Bounds on the charge gap of an acyclic C₁₁H₁₃ non-Kekulé triradical in the extended Hubbard model

The molecule is C₁₁H₁₃, with the SMILES [CH2]C(=C)C=C(C([CH2])=C)C([CH2])=C. Its 11 carbons, numbered in that order, have one π orbital each, and the 10 bonds are 1–2–3, 4–5–6–7, 9–10, 2–4, 5–9, 6–8 and 9–11. The Hamiltonian is H = −t Σ hᵢⱼ + U Σ nᵢ↑nᵢ↓ + V Σ (nᵢ − 1)(nⱼ − 1), where hᵢⱼ = Σσ (c†ᵢσ cⱼσ + h.c.) hops along a bond. Here t = 1, U = 3 and V = 1 on the bonds, so energies are in units of t.

E(N) is the lowest energy of this finite lattice model with N π electrons and any spin. We bound Δ = E(12) + E(10) − 2E(11), the model's ionization energy less its electron affinity.

Bounds are rounded outwards (lower ones down, upper ones up). Differences and percentages come from the printed numbers.

The Hückel levels are ±2.2143, ±1.6751, ±1.4142, ±0.5392 and 0 (three times), so 11 free electrons leave an open shell, with three in the three orbitals at 0. The interaction alone is least for occupations such as 11111111110, 11111111111 and 21111111111, with 10, 11 and 12 electrons. The graph is bipartite, so particle–hole symmetry gives E(12) = E(10) + 3.

energy | N = 10 | N = 11 | N = 12 | second difference
free electrons | −11.6856 | −11.6856 | −11.6856 | 0.0000
least interaction energy | 0 | 0 | 3 | 3
best determinant found (upper bounds) | −7.841 | −7.081 | −4.841 | 1.480
Lanczos vector (upper bounds) | −8.310 | −7.628 | −5.310 | 1.636

The Lanczos vectors have spins 1, 1/2 and 1. To prove Δ > 0, lower bounds on E(10) and E(12) must add up to more than 2×(−7.628) = −15.256. For each N we minimize ⟨H⟩ over moments for which ⟨A†B⟩ is a positive semidefinite matrix and ⟨A†(Σnᵢ − N)⟩ = 0, averaging over the 16 permutations of the atoms that preserve H, and verify the dual solution in interval arithmetic. For N = 11 every multiplet has a member with total Sᶻ = ½, so that is fixed too. Rung 0 draws A and B from 1, cᵢσ, nᵢ, nᵢ↑nᵢ↓, cᵢ↑cᵢ↓ and the spins Sᵢ, and each later rung adds a family, all together with adjoints, spin-rotated images and i ↔ j.

rung | added | most moments | seconds | E(10) ≥ | E(11) ≥ | E(12) ≥ | Δ ≥ | Δ ≤
0 | – | 168 | 0.3 | −12.323 | −11.686 | −9.323 | −6.390 | 9.752
1 | nᵢ↓cᵢ↑ on the 11 atoms | 224 | 0.3 | −11.190 | −9.937 | −8.190 | −4.124 | 6.254
2 | c†c and cc on all 55 pairs (the D, Q and G conditions) | 1276 | 15 | −8.907 | −7.867 | −5.907 | 0.442 | 2.114
3 | Sᶻᵢcⱼ↑ + S⁻ᵢcⱼ↓ on the 10 bonds | 1377 | 15 | −8.873 | −7.801 | −5.873 | 0.510 | 1.982
4 | nᵢcⱼ↑ on the 10 bonds | 1549 | 20 | −8.801 | −7.763 | −5.801 | 0.654 | 1.906
5 | c†ⱼ↓cᵢ↑cᵢ↓ on the 10 bonds | 1781 | 21 | −8.726 | −7.747 | −5.726 | 0.804 | 1.874
6 | Sᶻᵢcₖ↑ + S⁻ᵢcₖ↓ on the 13 pairs i, k two bonds apart | 2192 | 32 | −8.639 | −7.717 | −5.639 | 0.978 | 1.814

Rung 2 is the first to prove Δ > 0. By the last, 11 electrons are favoured over both 10 and 12 for every chemical potential between −7.628 + 8.639 = 1.011 and −5.639 + 7.628 = 1.989. The last brackets on the three energies are 0.329, 0.089 and 0.329 wide, which makes that on Δ 0.836 wide, or 51% of the trial states' |Δ|.

Rung 6 gives these bounds when it is told less about the sector.

rung 6 with | E(10) ≥ | E(11) ≥ | E(12) ≥ | Δ ≥ | Δ ≤
no condition on Sᶻ | −8.639 | −7.719 | −5.639 | 0.978 | 1.818
only ⟨Σnᵢ⟩ = N | −8.639 | −7.719 | −5.639 | 0.978 | 1.818

These are some of the last rung's uncertified moments, with the symmetry-averaged trial states' in brackets.

moment | N = 10 | N = 11 | N = 12
⟨n₁⟩ | 0.888 (0.626) | 1.000 (1.000) | 1.111 (1.374)
⟨n₂⟩ | 0.963 (0.931) | 1.000 (1.000) | 1.037 (1.069)
⟨n₄⟩ | 0.904 (1.000) | 1.000 (1.000) | 1.096 (1.000)
⟨n₅⟩ | 0.927 (0.903) | 1.000 (1.000) | 1.073 (1.097)
⟨n₆⟩ | 0.960 (1.008) | 1.000 (1.000) | 1.040 (0.992)
⟨n₇⟩ | 0.877 (0.975) | 1.000 (1.000) | 1.123 (1.025)
Σ⟨nᵢ↑nᵢ↓⟩ | 1.168 (1.281) | 1.456 (1.472) | 2.168 (2.281)

For other values of V rung 6 gives:

V | E(10) | E(11) | E(12) | Δ ≥ | trial Δ | Δ ≤
0 | [−7.450, −7.240] | [−6.531, −6.467] | [−4.450, −4.240] | 1.034 | 1.454 | 1.582
0.375 | [−7.826, −7.588] | [−6.926, −6.861] | [−4.826, −4.588] | 1.070 | 1.546 | 1.676
0.75 | [−8.282, −7.992] | [−7.378, −7.302] | [−5.282, −4.992] | 1.040 | 1.620 | 1.772
1.5 | [−9.533, −9.136] | [−8.530, −8.392] | [−6.533, −6.136] | 0.718 | 1.512 | 1.788
3 | [−17.701, −17.678] | [−15.775, −15.123] | [−14.701, −14.678] | −2.156 | −2.110 | −0.806